Contact forces on a line: energy bounds for AAABC with masses 1 : 1 : 1

Particles on a continuous line, at zero total momentum, have H = Σpᵢ²/2mᵢ − Σgᵢⱼ δ(xᵢ − xⱼ), with ħ = 1, masses m_A = 1, m_B = 1 and m_C = 1, and couplings g_AA = 2, g_AB = 2, g_AC = 3 and g_BC = 4. Like particles are bosons. Bound the bottom E of the spectrum of AAABC, and test its stability.

Bounds given as decimals are rounded outwards (lower ones down, upper ones up), and decimal values of ε down. Percentages come from the printed numbers.

Pairs. If the kinetic energy is shared out as Σaᵢⱼpᵢⱼ², with pᵢⱼ conjugate to xᵢ − xⱼ, each attractive pair contributes at least −g²/4a. With μ the reduced mass, the naive a = 1/(8μ) drops the pairs' overall motion, and Hall and Post's a = (mᵢ + mⱼ)/(2μΣm) does not. Their optimized version also mixes spectators' momenta into each pᵢⱼ (particles are numbered alphabetically). Percentages are gaps to the best upper bound, relative to its size.
The attractive pairs AA, AB, AC and BC get a = (1/4, 1/4, 1/4, 1/4) and E ≥ 3 × (−4) + 3 × (−4) + 3 × (−9) − 16 = −67 (110%), or a = (2/5, 2/5, 2/5, 2/5) and E ≥ 3 × (−5/2) + 3 × (−5/2) + 3 × (−45/8) − 10 = −335/8 (31%). With p₁₂ = (p₁ − p₂)/2, p₁₄ = (p₁ − p₄)/2 − (1/40)(p₂ + p₃) − (1/20)p₅, p₁₅ = (p₁ − p₅)/2 − (1/12)(p₂ + p₃) − (1/9)p₄ and p₄₅ = (p₄ − p₅)/2 − (1/16)(p₁ + p₂ + p₃), the shares can be a = (0.33957, 0.32377, 0.45867, 0.59520), rounded down, and E ≥ −39.54 (24%).

Orderings. Cut space into the orderings of the particles, and split each contact's g into shares y and y′ for the two orderings that meet there. In one ordering, give the particles numbers u that step up by y from left to right. Completing the squares |∂ᵢΨ + 2mᵢuᵢΨ|², with Σmu shifted to 0, absorbs those shares and leaves the energy ε = −2[Σmu² − (Σmu)²/Σm], so E ≥ min ε. One choice is y = g/2. Another is Barta's, 2mᵢuᵢ = −∂ᵢ ln ψ for ψ = exp(−Σκᵢⱼ|xᵢ − xⱼ|) with κ = μg, and then ε is ψ's local energy. Mirror images are counted together.
Here κ = 1 (AA), 1 (AB), 3/2 (AC) and 2 (BC).
ordering | ε for y = g/2 | 2mu from ψ | its ε
AAABC | −148/5 | −9/2, −5/2, −1/2, 1, 13/2 | −35
AAACB | −187/5 | −9/2, −5/2, −1/2, 5/2, 5 | −29
AABAC | −122/5 | −9/2, −5/2, −1, 3/2, 13/2 | −36
AABCA | −40 | −9/2, −5/2, −1, 7/2, 9/2 | −30
AACAB | −34 | −9/2, −5/2, −1/2, 5/2, 5 | −29
AACBA | −213/5 | −9/2, −5/2, −1/2, 3, 9/2 | −28
ABAAC | −122/5 | −9/2, −3, −1/2, 3/2, 13/2 | −37
ABACA | −158/5 | −9/2, −3, −1/2, 7/2, 9/2 | −31
ACAAB | −158/5 | −9/2, −7/2, 1/2, 5/2, 5 | −32
BAAAC | −122/5 | −5, −5/2, −1/2, 3/2, 13/2 | −38
Halving is limited by AACBA, where u = (0, 1, 5/2, 9/2, 11/2) and E ≥ −2[231/4 − (27/2)²/5] = −213/5 (33%). Barta's choice is limited by BAAAC, and gives E ≥ −38 (19%).

Best shares. Maximizing min ε, with y + y′ ≥ g at each contact, is a convex problem, whose solution is rounded here. The last column compares its multipliers with the orderings' probabilities in the best one-term trial state, each rounded so that they add up to 1.
ordering | y | ε | probability
AAABC | 1, 1, 0.824, 2.426 | −32.03 | 0.096 / 0.092
AAACB | 1, 1, 1.475, 1.574 | −32.02 | 0.106 / 0.110
AABAC | 1, 0.843, 1.176, 2.169 | −32.02 | 0.092 / 0.087
AABCA | 1, 0.796, 2.141, 0.831 | −32.01 | 0.111 / 0.116
AACAB | 1, 1.197, 1.525, 1.228 | −32.02 | 0.105 / 0.108
AACBA | 1, 1.146, 1.859, 0.772 | −32.02 | 0.114 / 0.120
ABAAC | 0.853, 1.157, 1, 2.133 | −32.02 | 0.088 / 0.083
ABACA | 0.816, 1.204, 1.854, 0.867 | −32.02 | 0.106 / 0.110
ACAAB | 0.905, 1.803, 1, 1.184 | −32.01 | 0.099 / 0.099
BAAAC | 1.147, 1, 1, 2.095 | −32.02 | 0.083 / 0.075
So E ≥ −32.03, and with six decimals in y, E ≥ −32.015 (0.19%, 0.08 s).

Upper bounds. The state exp(−Σ c × gap between neighbours) is continuous if each rate c depends only on the two groups that the gap separates, and an ordering then has weight Π1/c, as does its mirror image.
Barta's ψ has c = 9/2 (A|AABC), 5 (B|AAAC), 13/2 (C|AAAB), 7 (AA|ABC), 15/2 (AB|AAC), 8 (AC|AAB) and 15/2 (BC|AAA), and the weighted mean of its ε gives E ≤ −31.85. Rates (4.6, 5.1, 6.1, 7.2, 7.6, 7.9, 7.5) give −31.922, and a sum of six such terms gives −31.954 (5.9 s).

Result. The same method bounds the fragments, whose energies are the break-up thresholds. For the whole cluster, −32.015 ≤ E ≤ −31.954. The thresholds obey E(AABC) ≥ −18.305, E(AAAC) ≥ −15.866, E(ABC) + E(AA) ≥ −10.299 and E(AAAB) ≥ −10.000, and the rest are no lower than the last, so AAABC is stable by at least 13.